Replacing the long-range repulsion in a C₁₁H₁₁ non-Kekulé triradical with one hexagon by a short-range lower bound

The molecule is C₁₁H₁₁, with the SMILES [CH2]C=Cc1cc([CH2])cc([CH2])c1. Its 11 carbons, numbered in that order, have one π orbital each, and the 11 bonds are 1–2–…–7, 8–9–10, 4–11, 6–8 and 9–11. The Hamiltonian is H = −t Σ hᵢⱼ + U Σ nᵢ↑nᵢ↓ + Σ Vᵢⱼ(nᵢ − 1)(nⱼ − 1), where hᵢⱼ = Σσ (c†ᵢσ cⱼσ + h.c.) hops along a bond. Here t = 2.4 eV and U = 11.26 eV. The geometry is idealized as flat, with bonds of 1.4 Å, regular rings, radial bonds from the rings and 120° angles in the chains; 1–2–3–4 and 2–3–4–11 are trans. The last sum has each pair of atoms once. At r Å apart, Vᵢⱼ is Ohno's form U/√(1 + (Ur/14.4)²) rounded to 0.01 eV, which at the shortest distances gives 7.59 eV at 1.40 Å, 5.25 eV at 2.425 Å and 4.68 eV at 2.80 Å.

E₀ is the lowest energy of this finite Pariser–Parr–Pople model with 11 π electrons. How much of the repulsion can a short-range model keep, while staying below it as an operator?

Bounds are rounded outwards (lower ones down, upper ones up), and the uniform repulsion W is rounded down. Errors come from the printed numbers.

Up to one-body terms the repulsion is ½Σᵢⱼ Vᵢⱼnᵢnⱼ, with Vᵢᵢ = U. Some of its rows are:
atom 1: 11.26, 7.59, 5.25, 3.67, 3.28, 2.51, 2.20, 2.20, 2.31, 1.95, 2.87
atom 2: 7.59, 11.26, 7.59, 5.25, 4.68, 3.28, 2.77, 2.77, 2.87, 2.31, 3.67
atom 3: 5.25, 7.59, 11.26, 7.59, 5.25, 3.67, 2.87, 3.28, 3.67, 2.87, 5.25
atom 4: 3.67, 5.25, 7.59, 11.26, 7.59, 5.25, 3.67, 4.68, 5.25, 3.67, 7.59
atom 5: 3.28, 4.68, 5.25, 7.59, 11.26, 7.59, 5.25, 5.25, 4.68, 3.28, 5.25
atom 6: 2.51, 3.28, 3.67, 5.25, 7.59, 11.26, 7.59, 7.59, 5.25, 3.67, 4.68

Put xᵢ = nᵢ − 1, so that Σxᵢ = 0; all eigenvalues below are on such neutral vectors. If V − W is positive semidefinite on them, dropping ½x·(V − W)x can only lower the energy. This is Onsager's argument, and it leaves the repulsion W and a one-body potential. The simpler model's ground state, tried in the full H, also gives an upper bound. A uniform on-site W can be as large as V's least eigenvalue, 1.748 eV, whose charge pattern is (−0.004, 0.13, −0.20, 0.48, −0.39, 0.42, −0.08, −0.33, 0.38, −0.06, −0.34). With W = 1.74 eV, the dropped term's mean in H's numerical ground state is spread over V's eigenvectors as follows.

eigenvalue v | ⟨x²⟩ along it | ½(v − 1.74)⟨x²⟩
1.748 | 0.7200 | 0.003
2.278 | 0.5704 | 0.153
2.501 | 0.5331 | 0.203
3.042 | 0.5369 | 0.350
4.821 | 0.3212 | 0.495
5.004 | 0.2897 | 0.473
5.484 | 0.2683 | 0.502
10.039 | 0.1622 | 0.673
12.921 | 0.1105 | 0.618
18.427 | 0.0517 | 0.431

A small semidefinite program then chooses, for each of three ranges, a W that is positive semidefinite on neutral vectors and makes that mean nearly least, and V − W ⪰ 0 is checked exactly after rounding. The longest-ranged W is not shown. The table has each entry where some W isn't 0.

atom or pair | V | W on-site | W up to one bond
1 | 11.26 | 5.28 | 6.48
2 | 11.26 | 0.96 | 3.69
3 | 11.26 | 3.53 | 4.12
4 | 11.26 | 0.25 | 4.23
5 | 11.26 | 3.19 | 4.72
6 | 11.26 | 0.43 | 4.13
7 | 11.26 | 5.75 | 5.22
8 | 11.26 | 3.28 | 4.95
9 | 11.26 | 0.49 | 4.26
10 | 11.26 | 5.36 | 5.32
11 | 11.26 | 3.32 | 4.06
1–2 | 7.59 | 0 | 1.80
2–3 | 7.59 | 0 | 0.77
3–4 | 7.59 | 0 | 1.40
4–5 | 7.59 | 0 | 1.40
4–11 | 7.59 | 0 | 1.29
5–6 | 7.59 | 0 | 1.39
6–7 | 7.59 | 0 | 1.49
6–8 | 7.59 | 0 | 1.57
8–9 | 7.59 | 0 | 1.61
9–10 | 7.59 | 0 | 1.63
9–11 | 7.59 | 0 | 1.37

Each interacting model's energy is certified by Barta's inequality in Lieb's cone of spin-reflection-positive states, in about 0.8 s. The best determinant found, with Sᶻ = 3/2, gives −21.177 eV, which is 0.964 eV above the last row's upper bound. Errors are measured from that bound, as shares of this correlation energy.

W | largest eigenvalue of V − W | dropped term's mean in H's state | Σ⟨nᵢ↑nᵢ↓⟩ in the simpler model | E₀ ≥ | E₀ ≤ | lower bound's error
none (Hartree) | 18.43 | 7.001 | degenerate | −30.722 | – | 890%
uniform on-site | 16.69 | 3.901 | 2.15 | −26.754 | −21.236 | 479%
on-site | 15.71 | 2.677 | 1.98 | −25.255 | −21.576 | 323%
up to one bond | 11.45 | 1.299 | 1.90 | −23.553 | −22.007 | 146%
up to two bonds | 5.73 | 0.512 | 1.83 | −22.677 | −22.116 | 56%
all of V | 0.00 | 0.000 | 1.78 | −22.142 | −22.141 | –

Cutting V off in the fluctuations x, while keeping the one-body potential, isn't safe. Taking U alone or U and the bonds' Vᵢⱼ as W leaves least eigenvalues of −9.51 and −11.13 eV in V − W, and gives energies of about −12.882 and −25.496 eV, the first of which is above E₀.